Ising model on the checkerboard lattice, with J₁, J₂, J₂′, J₃, J₅ and J₆

The infinite checkerboard lattice consists of the integer points (x, y) with x + y odd, with metric R² = x² + y². Only symmetries that also keep the grid of points with x and y both even count. Each site has a spin σ = ±1, and H = Σ J σᵢσⱼ, counting each pair once, with couplings labelled by symmetry class.

class | R² | example | pairs per site
1 | 2 | (1,0) to (0,1) | 2
2 | 4 | (−1,0) to (1,0) | 1
2′ | 4 | (0,1) to (2,1) | 1
3 | 8 | (−1,0) to (1,2) | 2
5 | 16 | (−3,0) to (1,0) | 1
6 | 18 | (3,0) to (0,3) | 2

Bound the ground-state energy per site, E₀, for (J₁, J₂, J₂′, J₃, J₅, J₆) = (20, −15, −7, 5, 21, −4) and (−5, 1, −1, −2, 4, 3).

With spatial averages C = ⟨σᵢσⱼ⟩, the energy per site is E = 2J₁C₁ + J₂C₂ + J₂′C₂′ + 2J₃C₃ + J₅C₅ + 2J₆C₆. An inequality that holds in every state of a small cluster can be averaged over all the cluster's symmetry images. That makes it a linear constraint on these moments in any configuration, periodic or not. Below, a, b, c, … are the values on a cluster's sites, in order, and brackets give the classes of their pairs. Each step adds a constraint that the last optimum violates, and minimizes E again. The steps were picked from a wider search, with the final certificate known.

For (20, −15, −7, 5, 21, −4), E = 40C₁ − 15C₂ − 7C₂′ + 10C₃ + 21C₅ − 8C₆. Term by term, E ≥ −101 at the moments (C₁, C₂, C₂′, C₃, C₅, C₆) = (−1, 1, 1, −1, −1, 1).
On the straight row a (0,−1), b (1,0), c (2,1) [ab, bc in class 1; ac in 3], ⟨(a+b+c)²⟩ = 3 + 4C₁ + 2C₃ ≥ 1, as the sum is odd, so L₁ = 1 + 2C₁ + C₃ ≥ 0. It was −2 at the last optimum; now linear programming gives E ≥ −81 at (−1, 1, 1, 1, −1, 1).
On the straight row a (−1,0), b (1,0), c (3,0) [ab, bc in 2; ac in 5], (a−b+c)² ≥ 1 gives L₂ = 1 − 2C₂ + C₅ ≥ 0. It was −2; now E ≥ −66 at (−1, 0, 1, 1, −1, 1).
On (0,−1), (1,0), (3,2) [ab in 1; bc in 3; ac in 6], (a+b−c)² ≥ 1 gives L₃ = 1 + C₁ − C₃ − C₆ ≥ 0. It was −2; now E ≥ −158/3 at (−1/3, 0, 1, −1/3, −1, 1).
On (−1,0), (3,0), (1,2) [ac, bc in 3; ab in 5], (a+b+c)² ≥ 1 gives L₄ = 1 + 2C₃ + C₅ ≥ 0. It was −2/3; now E ≥ −52 at (−1/2, 0, 1, 0, −1, 1/2).
On a (2,1), b (0,1), c (−1,0), d (3,0) [bc, da in 1; ab in 2′; cd in 5], one of a = b, b ≠ c, c ≠ d, d ≠ a must fail. Their failure rates obey (1 − C₂′)/2 + 2(1 + C₁)/2 + (1 + C₅)/2 ≥ 1, or L₅ = 2 + 2C₁ − C₂′ + C₅ ≥ 0. It was −1; now E ≥ −45 at (−1/2, 0, 0, 0, −1, 1/2).
On a (−3,0), b (0,−3), c (0,1), d (1,0) [cd in 1; bc, da in 5; ab in 6], one of a = b, b ≠ c, c ≠ d, d ≠ a must fail. Their failure rates obey (1 − C₆)/2 + 2(1 + C₅)/2 + (1 + C₁)/2 ≥ 1, or L₆ = 2 + C₁ + 2C₅ − C₆ ≥ 0. It was −1; now E ≥ −131/3 at (−1/3, 1/3, 1, −1/3, −1/3, 1).
On a (3,0), b (0,3), c (2,3), d (−1,0) [bc in 2′; da in 5; ab, cd in 6], one of a = b, b = c, c = d, d ≠ a must fail. Their failure rates obey 2(1 − C₆)/2 + (1 − C₂′)/2 + (1 + C₅)/2 ≥ 1, or L₇ = 2 − C₂′ + C₅ − 2C₆ ≥ 0. It was −4/3; now E ≥ −167/4 at (−1/2, 1/4, 1/2, 0, −1/2, 1/2).
The certificate is E + 167/4 = (95/8)L₁ + (15/2)L₂ + (15/8)L₃ + (89/16)L₅ + (13/4)L₆ + (23/16)L₇, in which no term is negative. From above, a search of periodic cells suggests σ = −1 only at (1,−2), (3,−2), (−2,−1), (0,−1), (4,−1), (1,0), (3,0), (−2,1), (0,1), (4,1), (1,2), (3,2), (−2,3), (1,4), (3,4), (−2,5), with periods (8,0), (0,8) (32-site 4×4 cell). Per cell 48 of 64, 12 of 32, 8 of 32, 32 of 64, 24 of 32 and 16 of 64 pairs are antiparallel, which matches the optimum, so E₀ = −167/4.
Relative to the ordering energy (a uniformly random configuration’s energy minus this one’s), 167/4, the gap went 142%, 94%, 58%, 26%, 25%, 7.8%, 4.6%, 0, and dropping one constraint reopens it to 41% (L₁), 27% (L₂), 9.0% (L₃), 20% (L₅), 7.8% (L₆) or 4.6% (L₇). As C₃ = (1/2)L₁ − (1/2)L₃ − (1/4)L₅ + (1/4)L₇, any configuration within ε of E₀ has −(4/15)ε ≤ C₃ ≤ (4/23)ε.

For (−5, 1, −1, −2, 4, 3), E = −10C₁ + C₂ − C₂′ − 4C₃ + 4C₅ + 6C₆. With L₁ to L₇, E ≥ −26 at (1, −1, 1, 1, −1, −1).
On the sites of L₃, (a−b+c)² ≥ 1 gives L₈ = 1 − C₁ − C₃ + C₆ ≥ 0. It was −2; now E ≥ −16 at (1, −1, 1, 0, −1, 0).
On the sites of L₁, (a−b+c)² ≥ 1 gives L₉ = 1 − 2C₁ + C₃ ≥ 0. It was −1; now E ≥ −14 at (2/3, −1, 1, 1/3, −1, 0).
On the sites of L₂, (a+b+c)² ≥ 1 gives L₁₀ = 1 + 2C₂ + C₅ ≥ 0. It was −2; now E ≥ −13 at (2/3, 0, 1, 1/3, −1, 0).
On (−1,0), (1,0), (0,1) [ac, bc in 1; ab in 2], (a+b−c)² ≥ 1 gives L₁₁ = 1 − 2C₁ + C₂ ≥ 0. It was −1/3, but (1/2, 0, 1, 0, −1, −1/2) still reaches −13.
On a (1,0), b (0,1), c (0,−3), d (−3,0) [ab in 1; bc, da in 5; cd in 6], one of a = b, b ≠ c, c ≠ d, d ≠ a must fail. Their failure rates obey (1 − C₁)/2 + 2(1 + C₅)/2 + (1 + C₆)/2 ≥ 1, or L₁₂ = 2 − C₁ + 2C₅ + C₆ ≥ 0. It was −1; now E ≥ −56/5 at (3/5, 1/5, 1, 1/5, −3/5, −1/5).
On a (3,0), b (2,1), c (0,1), d (−1,0) [ab, cd in 1; bc in 2′; da in 5], one of a = b, b = c, c = d, d ≠ a must fail. Their failure rates obey 2(1 − C₁)/2 + (1 − C₂′)/2 + (1 + C₅)/2 ≥ 1, or L₁₃ = 2 − 2C₁ − C₂′ + C₅ ≥ 0. It was −4/5; now E ≥ −32/3 at (1/3, −1/3, 1, −1/3, −1/3, −1).
On a (1,0), b (0,1), c (−2,1), d (1,−2) [ab in 1; bc, da in 2′; cd in 6], one of a = b, b = c, c ≠ d, d = a must fail. Their failure rates obey (1 − C₁)/2 + 2(1 − C₂′)/2 + (1 + C₆)/2 ≥ 1, or L₁₄ = 2 − C₁ − 2C₂′ + C₆ ≥ 0. It was −4/3; now E ≥ −21/2 at (1/2, 0, 1/2, 0, −1/2, −1/2).
On a (0,−1), b (−1,0), c (1,0), d (3,0), e (2,1) [ab, ac, ce, de in 1; bc, cd in 2; ae in 3; ad, be in a further class 4, with R² = 10; bd in 5], ⟨(b+c+d−a−e)²⟩ = 5 − 8C₁ + 4C₂ + 2C₃ + 2C₅ − 4C₄ ≥ 1, so 2 − 4C₁ + 2C₂ + C₃ + C₅ − 2C₄ ≥ 0. On a (0,−1), b (3,0), c (2,1), d (3,2), e (0,3) [bc, cd in 1; bd in 2′; ac, ce in 3; ab, de in 4; ae in 5; ad, be in 6], ⟨(a+b−c+d+e)²⟩ = 5 − 4C₁ + 2C₂′ − 4C₃ + 2C₅ + 4C₆ + 4C₄ ≥ 1, so 2 − 2C₁ + C₂′ − 2C₃ + C₅ + 2C₆ + 2C₄ ≥ 0. Adding these two cancels C₄ and leaves L₁₅ = 4 − 6C₁ + 2C₂ + C₂′ − C₃ + 2C₅ + 2C₆ ≥ 0. It was −1/2; now E ≥ −41/4 at (1/2, 1/4, 1/2, 0, −1/2, −1/2).
The certificate is E + 41/4 = (1/8)L₂ + (27/8)L₈ + (15/16)L₁₂ + (3/4)L₁₃ + (7/16)L₁₄ + (5/8)L₁₅. Take σ = −1 only at (−1,−2), (1,−2), (−2,−1), (0,−1), (2,−1), (4,−1), (−1,0), (1,0), (3,0), (5,0), (−2,1), (0,1), (2,1), (4,1), (3,2), (5,2), with periods (8,0), (0,8) (32-site 4×4 cell). Per cell 16 of 64, 12 of 32, 8 of 32, 32 of 64, 24 of 32 and 48 of 64 pairs are antiparallel, which matches the optimum, so E₀ = −41/4.
Relative to the ordering energy, 41/4, the gap went 154%, 56%, 37%, 27%, 27%, 9.3%, 4.1%, 2.4%, 0, and dropping one constraint reopens it to 34% (L₈), 7.3% (L₁₂), 4.9% (L₁₃), 4.1% (L₁₄) or 2.4% (L₁₅). Dropping just L₂ costs nothing. For general couplings the multipliers are (2J₂′ + 8J₃ + 4J₆ − 4J₁ − 5J₂ − 2J₅)/8 on L₂, (4J₁ + J₂ − 2J₂′ − 24J₃ + 2J₅ − 4J₆)/8 on L₈, (12J₁ + 5J₂ − 2J₂′ − 8J₃ + 10J₅ + 4J₆)/16 on L₁₂, (J₂ − 2J₂′ − 8J₃ + 2J₅ − 8J₆)/4 on L₁₃, (24J₃ + 20J₆ − 4J₁ − 3J₂ − 2J₂′ − 6J₅)/16 on L₁₄ and (2J₂′ + 8J₃ + 4J₆ − 4J₁ − J₂ − 2J₅)/8 on L₁₅. Varying J₂ alone, the proof holds for −2 ≤ J₂ ≤ 6/5.

The searches whose results were kept took 0.9 s.